Weighted clusters for a compass-type model on the ruby lattice, K = (−1, −1)

Spins 1/2 with Pauli matrices σ = (X, Y, Z) sit on the infinite ruby lattice (3.4.6.4). Its 2D cell has six sites (A1 to A6), and A4(1,0) is A4 shifted by (1,0) cells. Each cell's twelve bonds form two symmetry classes:
class 1, K₁ = −1: x-bonds A1–A2, A1–A6, A2–A6, A3–A4, A3–A5, A4–A5 (making triangles)
class 2, K₂ = −1: y-bonds A1–A3, A2–A4(1,0), A5–A6(0,−1); z-bonds A1–A4(0,1), A2–A5, A3–A6(−1,0) (making hexagons)
H = Σ K σᵞᵢσᵞⱼ counts each bond once. Here γ is the bond's own axis. Bound the ground-state energy per site, e.

Bounds are rounded outwards (lower ones down, upper ones up), and a tiny safety margin can shift even round values. Gaps and percentages come from the printed numbers.

Let k₁, k₂ be the means of ⟨σᵞσᵞ⟩ over each class. Then e = −k₁ − k₂. A symmetry that permutes the bonds' axes permutes X, Y and Z with them, by a rotation that includes time reversal if the permutation is odd. A site's half of its bonds splits by axis into anticommuting sums, with norms (1, 0.5, 0.5) at A1. Their squares add, so e ≥ −√(1² + 0.5² + 0.5²) ≥ −1.2248.

Any state bounds e from above. These repeat a unit along the given cell vectors, perhaps with commuting or disjoint gates on top, so that interval arithmetic can evaluate them on the infinite lattice.
optimized unit | repeated by | e ≤
six unentangled spins | (1,0) (0,1) | −1 + 10⁻⁶
six spins with 12 commuting gates exp(−iθSᶻSᶻ), one a bond, in local axes | (1,0) (0,1) | −1.1211
one 12-site cluster | (1,0) (1,−2) | −1.0624
one 12-site cluster joined by four 3-site gates | (1,0) (1,−2) | −1.1236

For Anderson's cluster bound, spread one cell's total couplings, −6 for k₁ and −6 for k₂, over the matching terms in a cluster, to make an operator W. Averaged over its symmetry copies, ⟨W⟩ = 6e in the ground state, so e ≥ λ/6 for its lowest eigenvalue λ. The weights can be tuned, and other terms added with weights that cancel over equivalent places, since neither changes that average. These are five of 35 clusters tried with tuned weights, each the best trade-off of bound and simplicity in its size range, except IV, picked as a weaker contrast:
I, A1 with its four neighbours: A1, A2, A6, A3, A4(0,1)
II, A1 with its four neighbours and two further sites: A1, A2, A6, A3, A4(0,1), A4, A3(0,1)
III, a class-1 triangle with its six neighbours: A1, A2, A6, A3, A5, A3(1,0), A4(1,0), A4(0,1), A5(0,1)
IV, a square with its six neighbours: A1, A2, A5, A3, A4, A6, A4(1,0), A4(0,1), A6(−1,0), A6(0,−1)
V, a class-1 triangle with its six neighbours and three further sites: A1, A2, A6, A3, A5, A3(1,0), A4(1,0), A4(0,1), A5(0,1), A4, A3(0,1), A5(1,0)

The table has certified lower bounds on e, with the number of free weights in brackets. The gap is from a row's best bound to the best trial state's energy, relative to that energy's magnitude, 1.1236.
cluster | sites | bonds by class | equal weights | tuned weights | added pair terms | added four-site terms | gap | seconds
I | 5 | 3+2 | −1.3052 | −1.1627 (1) | −1.1627 (4) | none free | 3.5% | <0.1
II | 7 | 5+2 | −1.3274 | −1.1627 (2) | −1.1627 (14) | −1.1627 (38) | 3.5% | 0.4
III | 9 | 6+6 | −1.1770 | −1.1502 (1) | −1.1502 (3) | −1.1499 (6) | 2.3% | 0.4
IV | 10 | 6+6 | −1.2044 | −1.1604 (2) | −1.1604 (14) | not run | 3.3% | 0.5
V | 12 | 12+6 | −1.2448 | −1.1502 (2) | −1.1502 (9) | not run | 2.4% | 4
On III, tuned weights close 50% of the gap from −1.1770, added pair terms none and added four-site terms 0.56%. The 9 sites of III beat the 10 of IV by 0.0105.

Number the sites of III from 1 to 9. Each row's terms share its weight evenly.
for | terms | equal weight | mean in a ground state of that W | tuned weight
k₁ | 1–2, 1–3, 2–3 | −3 | 0.746 | −5.3
k₁ | 4–5, 6–7, 8–9 | −3 | 0.861 | −0.7
k₂ | 1–4, 1–8, 2–5, 2–7, 3–6, 3–9 | −6 | 0.373 | −6
Equal weights let k₁ be 0.746 on 1–2 but 0.861 on the equivalent 4–5. Tuning gives these two terms the weights −1.8 and −0.23, and both means become 0.812 in a mixture of the tuned W's lowest states. With these rounded weights, interval Cholesky factorization proves W ≥ −6.9009, so e ≥ −1.1502.

The best lower bound is the table's entry for III with added four-site terms, whose certificate isn't printed. So −1.1499 ≤ e ≤ −1.1236, which is 0.1236 to 0.1499 below the unentangled state's −1. Diagonalizing 12 sites with periods (1,0) (1,−2) gives an uncertified −1.1272.
uncertified mean | optimum of cluster III | best trial state | difference × coefficient in e
k₁ | 0.8135 | 0.8793 | −0.0658
k₂ | 0.3363 | 0.2444 | 0.0919
The last column adds up to 0.0261, which differs from cluster III's gap of 0.0263 owing to rounding.

Retuning cluster III, without added terms, at other values of K₂ gives these bounds, beside its uncertified means:
K₂ | e ≥ | k₁ | k₂
−1.75 | −1.4995 | 0.53 | 0.56
−1.5 | −1.3660 | 0.60 | 0.51
−1.25 | −1.2474 | 0.70 | 0.44
−0.75 | −1.0790 | 0.91 | 0.23
−0.5 | −1.0331 | 0.96 | 0.14
0 | −1.0001 | 1.00 | 0.00
Used as a trial state at another K₂, the original ground state has energy e + (k₂)(K₂ + 1), which can't be below that row's bound. Since e ≤ −1.1236, K₂ = −0.5 gives k₂ ≥ (−1.0331 + 1.1236)/0.5 ≥ 0.181 and K₂ = −1.5 gives k₂ ≤ (−1.3660 + 1.1236)/(−0.5) ≤ 0.485.